Ground state of 14 particles with the Coulomb repulsion 1/r in a 2D harmonic trap

14 identical classical particles move in 2 dimensions, each with the energy U = ρ²/2 at distance ρ from the centre. Each of the 91 pairs adds v = 1/r, with r the straight-line distance. Enclose the lowest energy E₀ over all configurations.

Bounds, including the cost of any other n, are rounded outwards (lower ones down, upper ones up). Gaps come from the printed bounds, and shares of the gap are rounded so that they add up.

The tangent in r² at r = 2.42 gives v ≥ 0.61983 − 0.03528r² (rounded outwards). As Σ_pairs r² ≤ 14 Σρ², each particle is left with U − 0.49392ρ² ≥ 0, and E₀ ≥ 56.40. A regular 14-gon at ρ = 1.83 has the distances 0.814, 1.588, 2.282, 2.862, 3.298, 3.568, 3.66. Unrounded, they give v = 1.2279, 0.62972, 0.43822, 0.34947, 0.30326, 0.28025, 0.27322, with U = 1.67445, so E₀ ≤ 70.56.

The best of 600 numerical descents (2 mirror lines), with its particles grouped by ρ, and with distances and energies from the unrounded positions:
particles | ρ | azimuths φ (°) | nearest r | ΣU | Σv within
4 | 0.82 to 0.84 | 36 126 216 306 | 1.175 | 1.3810 | 4.6074
10 | 1.95 to 2.12 | 0 36 72 108 145 180 216 252 288 325 | 1.23 to 1.27 | 20.6907 | 18.9685
Pairs between rows add 20.5675. The total, verified and rounded up, gives E₀ ≤ 66.2151.

Let K(x, x′) = Σ_m K_m(ρ, ρ′) cos m(φ − φ′). If each K_m is a positive semidefinite form in a few functions of ρ, then Σ_ij K, with i = j included, is a sum of squares. Subtracting it and sharing the one-body terms among the pairs gives E₀ ≥ 91 min [v − 2K(x, x′) + W(x) + W(x′)] with W = [U − K(x, x)]/13. With functions adapted to the trial configuration above, a semidefinite program picks K at sampled positions, and the minimum is then bounded rigorously on small cells, and far out by the growth of U. Its dual, the relaxed optimum, is a pair distribution that no configuration need have. The table gives its (uncertified) particle count and mean ρ in zones cut midway between the rows above. Gaps are relative to 14a|v′(a)| = 11.4, with a = 1.23 the median nearest distance.
functions for m = 0, 1, … | relaxed optimum | lower bound | gap | seconds
3 1 1 1 | 10.34 at 1.2, 3.66 at 2.37 | 61.55 | 41% | 5.7
4 2 2 1 1 1 | 2.26 at 0.54, 11.74 at 1.83 | 64.80 | 12% | 6.9
5 3 3 2 2 2 1 1 1 | 4.44 at 0.89, 9.56 at 2.04 | 65.963 | 2.2% | 7.8
7 5 5 4 4 3 3 2 2 1 1 1 | 4.31 at 0.87, 9.69 at 2.05 | 66.1957 | 0.17% | 13
9 7 6 6 6 5 5 4 4 3 3 3 2 2 2 1 1 | 4.25 at 0.86, 9.75 at 2.05 | 66.2028 | 0.11% | 11

A harmonic costs nothing on a thin ring where its own sum vanishes. On the trial's largest row, the unrounded angles give Σ_ij cos m(φ − φ′) = 0, 0.0003, 0, 0.02, 0, 0.05, 0, 0.004, 0, 99.72, 0, 0.01, 0, 0.26 for m = 1 to 14. Of the best kernel's gap of 0.0123 (with shares from unrounded values), 38% is the trial's Σ_ij K, led by m = 0 (32%). Passing from sampled positions to whole cells loses 38%, and the rest is pairs above the minimum.

The number n of particles with ρ < 1.375 is 4 in the trial and 4.25 in the best kernel's relaxed optimum. Once n is fixed, pairs with two, one or no particles there can have separate minima. For n = 4 a new kernel gives 6 × 0.7156573 + 40 × 0.7273593 + 45 × 0.7293437 ≥ 66.2087. One more kernel is made for n = 0 to 3 together and one for n = 5 to 14 together (42 s in all), and each n takes the best bound from any kernel, the earlier ones included:
n | E, at least
0 to 1 | 66.4520
2 | 66.3857
3 | 66.2988
4 | 66.2087
5 | 66.2386
6 | 66.3181
7 to 14 | 66.3938
Every ground state thus has n = 4, and any other n costs at least 0.023 more. In all, 66.2087 ≤ E₀ ≤ 66.2151, a gap of 0.056% against the tangent's 86%.